Young-diagram inequalities for the SU(3) ladder with second-neighbour leg bonds

For each n ∈ ℤ, the sites aₙ and bₙ have three states (colours), P swaps two sites, and

H = Σₙ [2 [P(aₙ, aₙ₊₁) + P(bₙ, bₙ₊₁)] + P(aₙ, bₙ) − 4 [P(aₙ, aₙ₊₂) + P(bₙ, bₙ₊₂)]].

Bound the ground-state energy per cell, e, in exact rationals.

Bounds and percentage ranges are rounded outwards (lower ends down, upper ends up). The gap and percentages come from the printed bounds.

Averaged over n, let x = ⟨P(aₙ, aₙ₊₁) + P(bₙ, bₙ₊₁)⟩/2, y = ⟨P(aₙ, bₙ)⟩ and z = ⟨P(aₙ, aₙ₊₂) + P(bₙ, bₙ₊₂)⟩/2, so that e = 4x + y − 8z. A block here is two groups of sites, with one coupling inside each and one between them. The sum P(A) of all swaps in a group equals Σ(column − row) over the boxes of its Young diagram, which has at most three rows and is written by row lengths. The swaps across are P(A; B) = P(A ∪ B) − P(A) − P(B), and α⊗β → γ gives the diagrams of A, B and A ∪ B. A block's lowest level, averaged over its images under the lattice's symmetries, is a linear inequality on the means, and a linear program combines these.

Single bonds give x ≥ −1, y ≥ −1 and z ≤ 1, so e ≥ −4 − 1 − 8 = −13.

Blocks of three sites:
- 2P(a₁, a₃; a₂) − P(a₁, a₃) is least for [11]⊗[1] → [111], at 2(−3 + 1) − (−1) = −3, tied with [2]⊗[1] → [21], so 4x − z ≥ −3 (the last optimum had −5).
Then e = (4x − z) + y − 7z ≥ −3 − 1 − 7 = −11. An optimal point is x = −1/2, y = −1, z = 1.

Blocks of four sites:
- P(a₁, b₂; b₁, a₂) is least for [11]⊗[2] → [211], at −2 + 1 − 1 = −2, tied with [2]⊗[11] → [211] and [2]⊗[2] → [22], so x + y ≥ −1 (was −3/2).
Then e = (x + y) + (3/4)(4x − z) − (29/4)z ≥ −1 − 9/4 − 29/4 = −21/2 = −10.5. An optimal point is x = −1/2, y = −1/2, z = 1. Such blocks of five or six gain nothing in x, y and z alone.

All two-group blocks of up to six among nine consecutive sites (ordered a₁, b₁, a₂, …), with 9 unknowns, stay at −21/2.

From above, take products of antisymmetrized blocks. A swap is −1 inside one, and between blocks its mean is the chance of equal colours. Periods of 1, 2, 3 and 4 cells were searched.
- Single sites, repeated every two cells: give colour 1 to a₁, b₂ and colour 2 to b₁, a₂. Then x = 0, y = 0 and z = 1, so e ≤ −8.
- Pairs: nothing lower was found.
- Up to three sites: nothing lower was found.

Numerically, weighted clusters of 9 sites certify e ≥ −9.673 (4 s), and a matrix-product state of bond dimension 32 certifies e ≤ −8.900 (3 s). The gap between the rational bounds −21/2 and −8 is 2.50, about 32% of the best upper bound's depth below the infinite-temperature energy of −1. By the numerical bounds, the rational lower bound's own error is 33 to 64% of that gap.

The matrix-product state has x = −0.289, y = −0.039 and z = 0.963 (uncertified). Its excess over −21/2, which includes its own error, is the sum of each inequality's slack times its multiplier:

inequality | slack | multiplier | product
x + y ≥ −1 | 0.672 | 1 | 0.672
4x − z ≥ −3 | 0.881 | 3/4 | 0.661
z ≤ 1 | 0.037 | 29/4 | 0.268

These products, from the rounded means, add up to 1.601.

With coupling J on the z bonds, e = 4x + y + 2Jz. Other blocks then matter too:
- P(a₁, a₂, b₃, a₄, a₅; a₃) is least for [32]⊗[1] → [321], at 0 − 2 = −2, tied with [41]⊗[1] → [411], so 2x + y + 2z ≥ −2.

J | optimal x, y, z | e ≥
−8 to −3/8 | −1/2, −1/2, 1 | −5/2 + 2J
−3/8 to 0 | −7/9, −2/9, −1/9 | −10/3 − (2/9)J